Building a superpotential for the smeared Cornell potential for bottom–charm mesons, one function at a time

In the continuum in three dimensions, H = −0.4∇² + V(r), in GeV and GeV⁻¹, for a reduced mass of 1.25, with V(r) = −0.6 erf(2r)/r + 0.18r. Bound the lowest level E with ℓ = 2 and with ℓ = 4 by factorizing H. Errors are relative to the kinetic energy.

Bounds are rounded outwards (lower ones down, upper ones up). Errors come from the printed numbers, unless stated otherwise.

For ℓ = 2 and any φ(r), let A = d/dr − 3/r + φ. On reduced radial functions H = 0.4A†A + L, where L = V + 0.4(φ′ + 6φ/r − φ²), so E ≥ inf L (Barta), as A†A ≥ 0. If the solution of Au = 0 has a finite norm and energy, it gives the upper bound ⟨L⟩. Maximizing inf L is a convex problem. Of 32 candidate terms, each step adds the one that does best and can be rounded and proved in interval arithmetic, with near ties going to the shorter formula. A few of the others, picked by rank, are compared with it, using unrounded and uncertified optima. The tables give each step's bounds, L at a few radii, and the time to round and prove the lower bound. Errors are measured from the middle of the node count's interval.

1. Alone, √r leaves an error of 2.6%. Using √(1 + r) instead would make it 2.4 times as large, and using r/√(1 + r²) instead would make it 5.8 times as large. With φ = 0.54√r, L = 1.404/√r + 0.06336r − 0.6 erf(2r)/r ≥ 0.8, tightest at r ≈ 3.2. Here u = r³ exp(−0.36r^(3/2)).
2. Adding r e^(−0.5r) removes 96% of the error. That gain would be 90% as large with r/(4 + r²), under 1% with a constant and under 1% with 1/r. With φ = 0.5805√r − 0.1121r e^(−0.5r), L = 1.5093/√r + 0.0452079r − 0.6 erf(2r)/r − 0.31388e^(−0.5r) + 0.02242r e^(−0.5r) + 0.05205924r^(3/2) e^(−0.5r) − 0.005026564r²e^(−r) ≥ 0.80999, tightest at r ≈ 3.8. Here u = r³ exp(−0.387r^(3/2) − 0.4484e^(−0.5r) − 0.2242r e^(−0.5r)).
3. Adding r e^(−0.04r²) removes 37% of the error. That gain would be 88% as large with r e^(−0.2r), 33% with 1/(2 + r) and 31% with 1/r. With φ = 0.585√r − 0.11r e^(−0.5r) − 0.00408r e^(−0.04r²), φ′ = 0.2925/√r + 0.055(r − 2)e^(−0.5r) + 0.0001632(2r² − 25)e^(−0.04r²) and L ≥ 0.81015, tightest at r ≈ 2.5 and 4.3.
4. Adding r/√(1 + r²) removes 59% of the error. That gain would be 84% as large with r/(4 + r²). With φ = 0.614√r − 0.0655r e^(−0.5r) − 0.0084r e^(−0.04r²) − 0.07474r/√(1 + r²), φ′ = 0.307/√r + 0.03275(r − 2)e^(−0.5r) + 0.000336(2r² − 25)e^(−0.04r²) − 0.07474/(1 + r²)^(3/2) and L ≥ 0.81031, tightest at r ≈ 2.7 and 4.8.
5. Adding r/(100 + r²) removes 66% of the error. That gain would be 98% as large with r e^(−0.25r²). With φ = 0.6708√r − 0.069r e^(−0.5r) − 0.0032r e^(−0.04r²) − 0.12684r/√(1 + r²) − 2.089r/(100 + r²), φ′ = 0.3354/√r + 0.0345(r − 2)e^(−0.5r) + 0.000128(2r² − 25)e^(−0.04r²) − 0.12684/(1 + r²)^(3/2) + 2.089(10 + r)(r − 10)/(100 + r²)² and L ≥ 0.810383, tightest at r ≈ 2.9 and 4.6.

A validated node count gives 0.810421261 < E < 0.810421262, with a kinetic energy near 0.402.
step | lower | error | upper | error | L(1) | L(2.3) | L(3.3) | L(4.4) | L(6) | time
1 | 0.8 | 2.6% | 0.81073 | 0.077% | 0.870 | 0.811 | 0.800 | 0.812 | 0.853 | 20 ms
2 | 0.80999 | 0.11% | 0.8104255 | 0.0011% | 0.81026 | 0.81009 | 0.81005 | 0.81028 | 0.81613 | 80 ms
3 | 0.81015 | 0.067% | 0.8104225 | 0.00031% | 0.81366 | 0.81018 | 0.81026 | 0.81016 | 0.81297 | 0.1 s
4 | 0.81031 | 0.028% | 0.81042152 | 0.000064% | 0.81075 | 0.81038 | 0.81035 | 0.81033 | 0.81100 | 0.2 s
5 | 0.810383 | 0.0095% | 0.81042149 | 0.000057% | 0.81233 | 0.810394 | 0.810387 | 0.810384 | 0.810482 | 0.5 s

Refitting without one term multiplies the final unrounded error by 250 (√r), 13 (r e^(−0.5r)), 3.3 (r e^(−0.04r²)), 5.7 (r/√(1 + r²)) and 2.9 (r/(100 + r²)). At step 5 the dual optimum (uncertified), the lowest-energy distribution that these terms can't rule out, puts probabilities 0.055, 0.594 and 0.351 at r ≈ 1.37, 2.79 and 4.66. Its ⟨r⟩ ≈ 3.37 and ⟨V⟩ ≈ 0.409 compare with the true 3.37 and 0.409.

For ℓ = 4, L = V + 0.4(φ′ + 10φ/r − φ²).

1. Alone, √r leaves an error of 3.2%. Using √(1 + r) instead would make it 1.6 times as large, and using r/√(4 + r²) instead would make it 3.2 times as large. With φ = 0.5√r, L = 2.1/√r + 0.08r − 0.6 erf(2r)/r ≥ 1.216, tightest at r ≈ 4.5. Here u = r⁵ exp(−r^(3/2)/3).
2. Adding r/(400 + r²) removes 97% of the error. That gain would be 98% as large with r e^(−0.0025r²). With φ = 0.309√r + 38.16r/(400 + r²), L = 1.2978/√r + 0.1418076r − 0.6 erf(2r)/r + 167.904/(400 + r²) − 9.433152r^(3/2)/(400 + r²) − 613.00224r²/(400 + r²)² ≥ 1.23149, tightest at r ≈ 5.2. Here u = r⁵ (400 + r²)^(−19.08) exp(−0.206r^(3/2)).
3. Adding r e^(−0.0025r²) removes 65% of the error. That gain would be 85% as large with r/√(400 + r²). With φ = 0.3094√r + 90r/(400 + r²) − 0.12991r e^(−0.0025r²), φ′ = 0.1547/√r − 90(20 + r)(r − 20)/(400 + r²)² + 0.00064955(r² − 200)e^(−0.0025r²) and L ≥ 1.23177, tightest at r ≈ 4.0 and 5.9.

A validated node count gives 1.231919514 < E < 1.231919516, with a kinetic energy near 0.499.
step | lower | error | upper | error | L(2) | L(3.6) | L(4.7) | L(6) | L(8) | time
1 | 1.216 | 3.2% | 1.23284 | 0.18% | 1.345 | 1.228 | 1.217 | 1.237 | 1.307 | 20 ms
2 | 1.23149 | 0.086% | 1.2319222 | 0.00054% | 1.23584 | 1.23181 | 1.23153 | 1.23170 | 1.23792 | 80 ms
3 | 1.23177 | 0.030% | 1.23191978 | 0.000053% | 1.23573 | 1.23184 | 1.23181 | 1.23178 | 1.23341 | 0.1 s

At step 3 the dual optimum (uncertified), the lowest-energy distribution that these terms can't rule out, puts probabilities 0.011, 0.549 and 0.440 at r ≈ 0.852, 4.04 and 5.88. Its ⟨r⟩ ≈ 4.81 and ⟨V⟩ ≈ 0.733 compare with the true 4.81 and 0.733.

These factorizations alone put the excitation energy between 0.42134 and 0.42154.